Delsarte–Yudin bounds for 43 axes on ℝP² with the double-Gaussian potential exp(−6r²) − 0.5 exp(−18r²)

N = 43 undirected axes in ℝ³ act as classical particles. Two at an angle θ have the distance r = sin θ. The energy E sums exp(−6r²) − 0.5 exp(−18r²) over all 903 pairs, and E₀ is its minimum. Particles may coincide.

Bounds are rounded outwards (lower ones down, upper ones up). Gaps and the slack on the trial come from the printed bounds, and shares of the slack are rounded so that they add up.

Write exp(−6r²) − 0.5 exp(−18r²) as f(t), with t = cos²θ. The zonal polynomials of ℝP² are P₁ = (3t − 1)/2, P₂ = (35t² − 30t + 3)/8, P₃ = (231t³ − 315t² + 105t − 5)/16, P₄ = (6435t⁴ − 12012t³ + 6930t² − 1260t + 35)/128, P₅ = (46189t⁵ − 109395t⁴ + 90090t³ − 30030t² + 3465t − 63)/256, … By the addition theorem, each structure factor S_k = 1 + (2/43) Σ_pairs P_k(t) is a sum of squares. For h = Σ c_k P_k,
E = 924.5 c₀ − 21.5 h(1) + Σ_pairs (f − h) + 21.5 Σ_(k≥1) c_k S_k,
so E₀ ≥ 924.5 c₀ − 21.5 h(1) if h ≤ f and c₁, c₂, … ≥ 0. Numerically f = 0.0792 + 0.267 P₁ + 0.208 P₂ + 0.0704 P₃ − 0.0151 P₄ − 0.0387 P₅ − 0.0325 P₆ + … The negative P₄ term rules out h = f.

Linear programs find h, and interval arithmetic proves h ≤ f. The dual optimum (uncertified) gives a particle w partners at each contact point t, and its first negative S_k shows the least degree worth trying next.
degree | t (w) with w ≥ 0.01 | f(t) | lower bound | next S_k ≤ −0.002 (k ≤ 30) | seconds
1 | 0.317 (42) | 0.017 | 15.0 | S₂ = −15 | 0.05
2 | 0 (18.6), 0.57 (23.4) | 0.002, 0.076 | 38.9 | S₃ = −12 | 0.04
3 | 0.072 (22.8), 0.558 (17), 1 (2.2) | 0.004, 0.07, 0.5 | 51.004 | S₆ = −3.9 | 0.04
6 | 0 (4.6), 0.101 (18.9), 0.568 (16.4), 1 (2.1) | 0.002, 0.005, 0.075, 0.5 | 51.184 | S₇ = −1.9 | 0.05
8 | 0.04 (14), 0.153 (9.8), 0.571 (16), 1 (2.1) | 0.003, 0.006, 0.076, 0.5 | 51.272 | S₁₅ = −1.9 | 0.05
15 | 0.033 (10.1), 0.078 (6.2), 0.164 (7.7), 0.571 (16), 1 (2.1) | 0.003, 0.004, 0.007, 0.076, 0.5 | 51.275 | – | 0.07

The best of 300 descents puts the particles on 15 sites, to within r = 0.02: 13 sites holding 3 and 2 sites holding 2. Between sites t runs from 0 to 0.654. Its S_k start 0.0037, 0.0019, 0.059, 1.5, 10, 0.80. Its verified energy gives 51.275 ≤ E₀ ≤ 51.776. Random positions average 71.53, so the correlation energy (the amount that the upper bound saves) is 19.75. Relative to the correlation energy, the gap is 186% at degree 1, 65% at 2, 3.9% at 3, 3.0% at 6, 2.6% at 8 and 2.5% at 15.

A short certificate is exactly
h = 0.06707 + 0.2188 P₁ + 0.1579 P₂ + 0.0484 P₃ + 0.0051 P₆ + 0.0027 P₇,
with h ≤ f proved on 11 subintervals. It has h(1) = 0.49997 against f(1) = 0.5, so E₀ ≥ 51.256. Its slack on the trial is 0.520. From unrounded values, the S_k supply 37.1% of that, including S₁ (3.4%), S₃ (11.9%), S₆ (16.9%) and S₇ (3.6%). The table shares out the rest, assigning the trial's pairs to the nearest local minimum of f − h.
t | P₁, P₂, P₃, P₆, P₇ | f | h | pairs | share of slack
0.041 | −0.439, 0.229, −0.076, −0.189, 0.208 | 0.00317 | 0.00316 | 304 | 2.1%
0.15 | −0.275, −0.089, 0.278, 0.061, −0.19 | 0.00610 | 0.00607 | 219 | 4.6%
0.571 | 0.357, −0.34, −0.296, −0.076, −0.256 | 0.07601 | 0.07599 | 339 | 56.0%
1 | 1, 1, 1, 1, 1 | 0.50000 | 0.49997 | 41 | 0.2%

The same h gives E₀ ≥ 0.033535N² − 0.249985N for every N.
N | lower | trial's sites × occupancy | upper
41 | 46.122 | 11×3 + 4×2 | 46.736
42 | 48.656 | 12×3 + 3×2 | 49.164
43 | 51.256 | 13×3 + 2×2 | 51.776
44 | 53.924 | 12×3 + 4×2 | 54.637
45 | 56.659 | 1×4 + 13×3 + 1×2 | 57.343

Must particles come close? If all pairs have r ≥ r₀, h ≤ f is only needed there, and degree 30 gives E ≥ 51.365 for r₀ = 0.02 and E ≥ 51.843 for r₀ = 0.05. The last exceeds the upper bound, so every ground state has a pair with r < 0.05.